Ground-state positivity for the transverse-field Ising model on two triangles that share a side

Each site has a spin ½ with Pauli matrices X, Y, Z, and a string is a product of these. Without a trial state, bound ⟨O⟩ from below in every ground state, for
  (a) H = −Z₁Z₂ − Z₁Z₃ − Z₂Z₃ − Z₂Z₄ − Z₃Z₄ − 2X₁ − 2X₂ − 2X₃ − 2X₄
    O = X₄
  (b) H = −2Z₁Z₂ − 2Z₁Z₃ − Z₂Z₃ − 2Z₂Z₄ − 2Z₃Z₄ − 2X₁ − 5X₂ − 5X₃ − 2X₄
    O = X₂
  (c) H = −2Z₁Z₂ − 2Z₁Z₃ − Z₂Z₃ − 2Z₂Z₄ − 2Z₃Z₄ − 4X₁ − 4X₂ − 4X₃ − 4X₄
    O = X₂
  (d) H = −Z₁Z₂ − Z₁Z₃ − 2Z₂Z₃ − Z₂Z₄ − Z₃Z₄ − 2X₁ − X₂ − X₃ − 2X₄
    O = X₄

Lower bounds are rounded down. Percentages come from the rounded numbers as printed.

(a) No operator A can lower a ground state's energy E₀, so ⟨A†[H, A]⟩ = ⟨A†(H − E₀)A⟩ ≥ 0. Write Re for the Hermitian part. Squares have nonnegative means in any state. A commutator with H has mean 0 in any eigenstate. Take
  A₁ = 12Z₄ − 8iY₄ + Z₂
    [H, A₁] = 16Z₂X₄ − 32Z₄ + 16Z₃X₄ + 4iY₂ + 48iY₄
    Re(A₁†[H, A₁]) = −768 + 16Z₂Z₃X₄ + 128Z₃Z₄ + 96Z₂Z₄ + 4X₂ + 848X₄ − 32Y₂Y₄
  A₂ = 8 − 4Z₂Z₄ − 8Z₃Z₄ − 3iZ₂Y₄ + 10iZ₃Y₄
    A₂†A₂ = 253 − 64Z₂Z₄ − 128Z₃Z₄ + 4Z₂Z₃ − 136X₄ − 32Z₂Z₃X₄
  i[H, Z₂Y₄]/2 = −X₄ − Z₂Z₃X₄ − 2Y₂Y₄ + 2Z₂Z₄, whose mean is 0
Let W = Re(A₁†[H, A₁]) + A₂†A₂ − 16(i[H, Z₂Y₄]/2), and compare it with O term by term:
operator | coefficient in W | in 728·O
X₄ | 848 − 136 − 16·(−1) = 728 | 728
Z₂Z₃X₄ | 16 − 32 − 16·(−1) = 0 | 0
Z₃Z₄ | 128 − 128 = 0 | 0
Z₂Z₄ | 96 − 64 − 16·2 = 0 | 0
X₂ | 4 | 0
Y₂Y₄ | −32 − 16·(−2) = 0 | 0
Z₂Z₃ | 4 | 0
1 | −768 + 253 = −515 | 0
So 728·O = W + 515 − 4X₂ − 4Z₂Z₃. As ⟨W⟩ ≥ 0 and no string's mean exceeds 1 in size, ⟨O⟩ ≥ (515 − 4 − 4)/728 = 39/56 ≥ 0.6964.

Numerically (uncertified) the mean is 0.889, of which the bound proves 78%.

(b) Take
  A₁ = 7Z₂ − 5iY₂ + Z₄
    [H, A₁] = 20Z₁X₂ + 10X₂Z₃ + 20X₂Z₄ − 50Z₂ + 70iY₂ + 4iY₄
    Re(A₁†[H, A₁]) = −700 + 100Z₁Z₂ + 50Z₂Z₃ + 50Z₂Z₄ + 10X₂Z₃Z₄ + 760X₂ + 4X₄ + 20Z₁X₂Z₄ − 20Y₂Y₄
  A₂ = 5X₂ − 3Z₁Z₂ − 2Z₂Z₄ + 10iZ₁Y₂
    A₂†A₂ = 138 − 100Z₁Z₂ + 12Z₁Z₄ − 60X₂ − 40Z₁X₂Z₄
  i[H, Y₂Z₄]/2 = −2Z₁X₂Z₄ − X₂Z₃Z₄ − 2X₂ + 5Z₂Z₄ − 2Y₂Y₄, whose mean is 0
Let W = Re(A₁†[H, A₁]) + A₂†A₂ − 10(i[H, Y₂Z₄]/2):
operator | in W | in 720·O
X₂ | 760 − 60 − 10·(−2) = 720 | 720
Z₁Z₂ | 100 − 100 = 0 | 0
Z₂Z₃ | 50 | 0
Z₂Z₄ | 50 − 10·5 = 0 | 0
X₂Z₃Z₄ | 10 − 10·(−1) = 20 | 0
X₄ | 4 | 0
Z₁X₂Z₄ | 20 − 40 − 10·(−2) = 0 | 0
Y₂Y₄ | −20 − 10·(−2) = 0 | 0
Z₁Z₄ | 12 | 0
1 | −700 + 138 = −562 | 0
So 720·O = W + 562 − 50Z₂Z₃ − 20X₂Z₃Z₄ − 4X₄ − 12Z₁Z₄. Thus ⟨O⟩ ≥ (562 − 50 − 20 − 4 − 12)/720 = 119/180 ≥ 0.6611.

Numerically the mean is 0.860, of which the bound proves 77%.

(c) Take
  A₁ = Y₂ + 2iZ₂
    [H, A₁] = 4iZ₁X₂ + 2iX₂Z₃ + 4iX₂Z₄ − 8iZ₂ − 16Y₂
    Re(A₁†[H, A₁]) = −32 + 4Z₁Z₂ + 2Z₂Z₃ + 4Z₂Z₄ + 40X₂
Let W = Re(A₁†[H, A₁]):
operator | in W | in 40·O
X₂ | 40 | 40
Z₁Z₂ | 4 | 0
Z₂Z₃ | 2 | 0
Z₂Z₄ | 4 | 0
1 | −32 | 0
So 40·O = W + 32 − 4Z₁Z₂ − 2Z₂Z₃ − 4Z₂Z₄. Thus ⟨O⟩ ≥ (32 − 4 − 2 − 4)/40 = 0.55.

Numerically the mean is 0.886, of which the bound proves 62%.

(d) Take
  A₁ = 8Z₄ − 6iY₄ + Z₂
    [H, A₁] = 12Z₂X₄ − 24Z₄ + 12Z₃X₄ + 2iY₂ + 32iY₄
    Re(A₁†[H, A₁]) = −384 + 12Z₂Z₃X₄ + 72Z₃Z₄ + 48Z₂Z₄ + 2X₂ + 412X₄ − 12Y₂Y₄
  A₂ = 6 − 2Z₂Z₄ − 6Z₃Z₄ + 5iZ₃Y₄
    A₂†A₂ = 101 − 24Z₂Z₄ − 72Z₃Z₄ + 24Z₂Z₃ − 20Z₂Z₃X₄ − 60X₄
  i[H, Z₂Y₄]/2 = −X₄ − Z₂Z₃X₄ − Y₂Y₄ + 2Z₂Z₄, whose mean is 0
Let W = Re(A₁†[H, A₁]) + A₂†A₂ − 12(i[H, Z₂Y₄]/2):
operator | in W | in 364·O
X₄ | 412 − 60 − 12·(−1) = 364 | 364
Z₂Z₃X₄ | 12 − 20 − 12·(−1) = 4 | 0
Z₃Z₄ | 72 − 72 = 0 | 0
Z₂Z₄ | 48 − 24 − 12·2 = 0 | 0
X₂ | 2 | 0
Y₂Y₄ | −12 − 12·(−1) = 0 | 0
Z₂Z₃ | 24 | 0
1 | −384 + 101 = −283 | 0
So 364·O = W + 283 − 4Z₂Z₃X₄ − 2X₂ − 24Z₂Z₃. Thus ⟨O⟩ ≥ (283 − 4 − 2 − 24)/364 = 253/364 ≥ 0.6950.

Numerically the mean is 0.768, of which the bound proves 90%.